Adsorbed layer on the Lieb lattice, with a hard core, V₂, V₃ and ε_B

The infinite Lieb lattice consists of the integer points (x, y) with no odd coordinate (type A) or one (type B), with metric R² = x² + y². Each site has an occupation n = 0 or 1, and H = Σ V nᵢnⱼ, counting each pair once, with couplings labelled by symmetry class. No two particles may form a pair of class 1. A particle also costs ε_B on type B. The particles model adatoms on the top (A) and bridge (B) sites of an fcc(100) face, ignoring any lower symmetry of the substrate.

class | R² | example | pairs per site
1 | 1 | (0,0) to (1,0), A–B | 4/3
2 | 2 | (1,0) to (0,1), B–B | 4/3
3 | 4 | (0,0) to (2,0), A–A | 2/3

Bound the least energy per site E₀ at each coverage θ from 0 to close packing, for (V₂, V₃, ε_B) = (8, 1, 6), (4, −3, 2), (20, 6, 11) and (8, 1, 1).

With spatial averages θ = ⟨n⟩ and P = ⟨nᵢnⱼ⟩, the energy per site is E = (4/3)V₂P₂ + (2/3)V₃P₃ + (2/3)ε_B θ_B. An inequality that holds in every state of a small cluster can be averaged over all the cluster's symmetry images. That makes it a linear constraint on these moments in any configuration, periodic or not. Below, a, b, c, … are the values on a cluster's sites, in order, and brackets give the classes of their pairs. Coexisting domains of two structures attain the chord between their points (θ, E). Kanamori's method proves a chord to be E₀ by writing E minus the chord as a sum of nonnegative terms. Overall θ = (θ_A + 2θ_B)/3.

For (8, 1, 6), E = 4θ_B + (32/3)P₂ + (2/3)P₃. A search of periodic cells suggests these structures, with moments (θ_A, θ_B, P₂, P₃):
I: the empty lattice; (0, 0, 0, 0); θ = 0, E = 0
II: particles only where x + y ≡ 0 mod 4 (6-site √2×√2 cell); (1/2, 0, 0, 0); θ = 1/6, E = 0
III: particles on type A and vacancies on type B; (1, 0, 0, 1); θ = 1/3, E = 2/3
IV: vacancies on type A and particles on type B; (0, 1, 1, 0); θ = 2/3, E = 44/3

Chord I–II is exact, as E = 4θ_B + (32/3)P₂ + (2/3)P₃ ≥ 0.
On the straight row a (0,0), b (1,0), c (2,0) [types ABA; ab, bc excluded; ac in class 3], the integer N = a+b+c has ⟨N⟩ = 2θ_A + θ_B and ⟨N²⟩ = 2θ_A + θ_B + 2P₃, so (N−1)(N−2) ≥ 0 gives L₁ = 1 − 2θ_A − θ_B + P₃ ≥ 0.
Chord II–III is exact, as E − (4θ − 2/3) = (2/3)L₁ + 2θ_B + (32/3)P₂ ≥ 0.
On (0,0), (2,0) [types AA; in class 3], L₂ = ⟨b(1−a)⟩ = θ_A − P₃ ≥ 0.
On the right triangle a (0,0), b (1,0), c (0,1) [types ABB; ab, ac excluded; bc in 2], (a+b+c−1)(a+b+c−2) ≥ 0 gives L₃ = 1 − θ_A − 2θ_B + P₂ ≥ 0.
Chord III–IV is exact, as E − (42θ − 40/3) = (8/3)L₁ + 2L₂ + (32/3)L₃ ≥ 0.
Also 2/3 − θ = (1/3)L₃ + (1/3)(1 − P₂), so IV is close-packed.

So at chemical potential μ the ground state has θ = 1/6 for 0 < μ < 4 and θ = 1/3 for 4 < μ < 42. A linear program at fixed θ also bounds E₀, starting from the range that the one-site moments leave each term alone (Fréchet's inequalities). The table gives its bound at the θ of II, III and IV as larger clusters are admitted, and the worst gap there, relative to |E| = 44/3 of IV.

θ | 1/6 | 1/3 | 2/3 | gap
each term alone (Fréchet) | 0 | 2/3 | 8/3 | 82%
plus L on ≤ 3 sites | 0 | 2/3 | 44/3 | 0

For (4, −3, 2), E = (4/3)θ_B + (16/3)P₂ − 2P₃. The candidates are:
I: θ = 0, E = 0
III: θ = 1/3, E = −2
IV: θ = 2/3, E = 20/3

Chord I–III is exact, as E + 6θ = 2L₂ + (16/3)θ_B + (16/3)P₂ ≥ 0.
Chord III–IV is exact, as E − (26θ − 32/3) = (16/3)L₁ + (22/3)L₂ + (16/3)L₃ ≥ 0.
So θ = 1/3 for −6 < μ < 26.

For (20, 6, 11), E = (22/3)θ_B + (80/3)P₂ + 4P₃. The candidates are:
I: θ = 0, E = 0
II: θ = 1/6, E = 0
V: particles only where 2x + y ≡ 0 mod 4 (6-site cell); (1/2, 1/4, 0, 1/4); θ = 1/3, E = 17/6
VI: particles only at (0,0), (2,1), (1,2), (3,2), (2,3), with periods (4,0), (0,4) (12-site 2×2 cell); (1/4, 1/2, 1/4, 0); θ = 5/12, E = 31/3
IV: θ = 2/3, E = 34

Chord I–II is exact, as E = (22/3)θ_B + (80/3)P₂ + 4P₃ ≥ 0.
On a (0,0), b (1,0), c (2,0), d (0,1), e (2,1), f (1,2) [types ABABBB; ab, ad, bc, ce excluded; bd, be in 2; ac in 3; bf, de in a further class 3″, with R² = 4; ae, af, cd, cf in a further class 4, with R² = 5], L₄ = ⟨bde + ac(1−f) + f(1−a)(1−b)(1−c) + (1−a)(1−b)(1−c)(1−d)(1−e)⟩ = 1 − 2θ_A − 2θ_B + 2P₂ + 2P₃ ≥ 0.
Chord II–V is exact, as E − (17θ − 17/6) = (5/3)L₁ + (7/6)L₄ + (73/3)P₂ ≥ 0.
Chord V–VI is exact, as E − (90θ − 163/6) = (5/3)L₁ + (73/3)L₃ + (7/6)L₄ ≥ 0.
Chord VI–IV is exact, as E − ((284/3)θ − 262/9) = (22/9)L₁ + (80/3)L₃ + (14/9)P₃ ≥ 0.
So θ = 1/6 for 0 < μ < 17, θ = 1/3 for 17 < μ < 90 and θ = 5/12 for 90 < μ < 284/3.

For (8, 1, 1), E = (2/3)θ_B + (32/3)P₂ + (2/3)P₃. The candidates are:
I: θ = 0, E = 0
II: θ = 1/6, E = 0
VII: particles only where x ≡ 1 mod 2 (3-site cell); (0, 1/2, 0, 0); θ = 1/3, E = 1/3
VI: θ = 5/12, E = 3
IV: θ = 2/3, E = 34/3

Chord I–II is exact, as E = (2/3)θ_B + (32/3)P₂ + (2/3)P₃ ≥ 0.
Chord II–VII is exact, as E − (2θ − 1/3) = (1/3)L₄ + 10P₂ ≥ 0.
Chord VII–VI is exact, as E − (32θ − 31/3) = 10L₃ + (1/3)L₄ ≥ 0.
Chord VI–IV is exact, as E − ((100/3)θ − 98/9) = (2/9)L₁ + (32/3)L₃ + (4/9)P₃ ≥ 0.
So θ = 1/6 for 0 < μ < 2, θ = 1/3 for 2 < μ < 32 and θ = 5/12 for 32 < μ < 100/3.

The searches whose results were kept took 0.09 s, with candidate clusters and inequalities already listed.